Casimir bounds for Cu₈Mn₆ as a 14-site fragment of the square lattice

Sites 1, 2, 3, 5, 6, 7 are Mn²⁺ (s = 5/2); sites 4, 8…14 are Cu²⁺ (s = 1/2). H = Σ J Sᵢ·Sⱼ over 17 bonds (model values, cm⁻¹):
J = 10 on 4–5, 5–10, 7–8, 7–11
J = −10 on 4–9, 8–12, 9–10, 9–13, 11–12, 12–14
J = 4 on 1–2, 1–5, 2–3, 2–6, 3–7, 5–6, 6–7
Bound E₀, the lowest of its 1.2×10⁷ energies, by splitting H into solvable pieces.

Bounds, including those in the coupled state's steps, are rounded outwards (lower ones down, upper ones up). Gaps, the slack and its shares come from the printed numbers.

If H is a sum of pieces, E₀ is at least the sum of their lowest eigenvalues. S(A) sums the spins on the sites A, so S(A)² = Σ s(s+1) + 2Σ Sᵢ·Sⱼ. Two such spins of sizes a and b, coupled to c (written a ⊗ b → c), have S(A)·S(B) = [c(c+1) − a(a+1) − b(b+1)]/2. Images are under the 8 symmetries generated by (8 11) and (1 3)(4 8)(5 7)(9 12)(10 11)(13 14).

Minimizing each bond, E₀ ≥ −7×4×(5/2)×(5/2 + 1) − 4×10×(1/2)×(5/2 + 1) − 6×10×(1/2)×(1/2) = −330. That would need S₂·S(1,3,6) = −3×8.75 = −26.25, below its minimum −21.25.

A star is a site with some of its neighbours. A linear program shares the couplings among stars:
  4 S₅·S(1,4,6,10) ≥ −4×(5/2)×(6 + 1) = −70; likewise S₇·S(3,6,8,11)
  4 S₂·S(1,3,6) ≥ −4×(5/2)×(15/2 + 1) = −85
  6 S₅·S(4,10) ≥ −6×1×(5/2 + 1) = −21; likewise S₇·S(8,11)
  −10 S₄·S₉ ≥ −10×(1/2)×(1/2) = −2.5; likewise S₈·S₁₂, S₉·S₁₀ and S₁₁·S₁₂
  −10 S₉·S₁₃ ≥ −10×(1/2)×(1/2) = −2.5; likewise S₁₂·S₁₄
Pairs in several pieces get their full J: 6 + 4 = 10 on 4–5 (and pairs equivalent by symmetry). So E₀ ≥ −2×70 − 85 − 2×21 − 4×2.5 − 2×2.5 = −282. Bicliques such as S(1,6)·S(2,5) gain nothing.

Any state's mean energy bounds E₀ from above. A collinear state with 2, 5, 7 down satisfies every bond and gives −7×25 − 4×12.5 − 6×2.5 = −240. In a coupled state Sᵢ acts as gᵢS(A) (projection theorem), with g = 1 at first. Joining A to B adds the energy K times the product S(A)·S(B), where K = Σ J gᵢgⱼ over the bonds between them:
  Align S(3,6,8,11,12) to 13/2: g = 1/13 for s = 1/2 and 5/13 for s = 5/2, inner bonds −2×10×0.25 = −5.
  Align S(4,10) to 1: g = 1/2.
  Align S(9,13,14) to 3/2: g = 1/3, inner bonds −10×0.25 = −2.5.
  S(3,6,8,11,12) with S₇, 13/2 ⊗ 5/2 → 4: product (20 − 48.75 − 8.75)/2 = −18.75, K = 2×4×(5/13) + 2×10×(1/13) = 60/13, energy −1125/13; g scales by (48.75 − 18.75)/20 = 3/2 and −1/2.
  S₁ with S(3,6,7,8,11,12), 5/2 ⊗ 4 → 13/2: product (48.75 − 8.75 − 20)/2 = 10, K = 0, energy 0; g scales by (8.75 + 10)/48.75 = 5/13 and 8/13.
  S(1,3,6,7,8,11,12) with S₂, 13/2 ⊗ 5/2 → 4: product (20 − 48.75 − 8.75)/2 = −18.75, K = 4×(5/13) + 2×4×(60/169) = 740/169, energy < −82.100; g scales by (48.75 − 18.75)/20 = 3/2 and −1/2.
  S(1,2,3,6,7,8,11,12) with S(4,10), 4 ⊗ 1 → 5: product (30 − 20 − 2)/2 = 4, K = 0, energy 0; g scales by (20 + 4)/30 = 4/5 and 1/5.
  S(1,2,3,4,6,7,8,10,11,12) with S₅, 5 ⊗ 5/2 → 5/2: product (8.75 − 30 − 8.75)/2 = −15, K = 4×(6/13) + 2×10×(1/10) + 4×(72/169) = 938/169, energy < −83.254; g scales by (30 − 15)/8.75 = 12/7 and −5/7.
  S(1…8,10,11,12) with S(9,13,14), 5/2 ⊗ 3/2 → 4: product (20 − 8.75 − 3.75)/2 = 3.75, K = −2×10×(6/35)×(1/3) − 10×(864/5915)×(1/3) < −1.6297, energy < −6.111.
So E₀ ≤ −5 − 2.5 − 1125/13 − 82.100 − 83.254 − 6.111 < −265.50, with S = 4.

method | certified E₀ | relative gap to −272.71
17 bonds | ≥ −330.00 | 21%
+ 44 stars | ≥ −282.00 | 3.4%
+ 4 bicliques | ≥ −282.00 | 3.4%
+ mixtures of S(A)², S(B)², S(A)·S(B) on pairs, ≤ 6 connected sites, stars or bicliques (0.5 s) | ≥ −282.00 | 3.4%
SDP, ⟨O†O⟩ ≥ 0 for O linear in the spins (37 moments, <0.1 s) | ≥ −392.47 | 44%
SDP, O quadratic (1094 moments, 2 s) | ≥ −273.10 | 0.14%
collinear | ≤ −240.00 | 12%
coupled | ≤ −265.50 | 2.6%
matrix-product state (80 multiplets kept, S = 4, 2 s) | ≤ −272.71 | 0

Uncertified ⟨Sᵢ·Sⱼ⟩, averaged over images, in the matrix-product state (coupled state in brackets): −7.04 (−6.93) on 1–2, −7.03 (−7.07) on 1–5, −6.89 (−6.66) on 2–6, −1.63 (−1.47) on 4–5, 0.22 (0.23) on 4–9, −6.71 (−6.80) on 5–6, 0.25 (0.22) on 9–13. The last split's slack, −272.71 + 282 = 9.29, divides among its pieces by how far their means in that state (from unrounded correlations) exceed their minima:
piece | mean | minimum | share with images
4 S₅·S(1,4,6,10) | −67.98 | −70 | 43%
6 S₅·S(4,10) | −19.53 | −21 | 32%
−10 S₄·S₉ | −2.22 | −2.5 | 12%
4 S₂·S(1,3,6) | −83.9 | −85 | 12%
−10 S₉·S₁₃ | −2.456 | −2.5 | 1%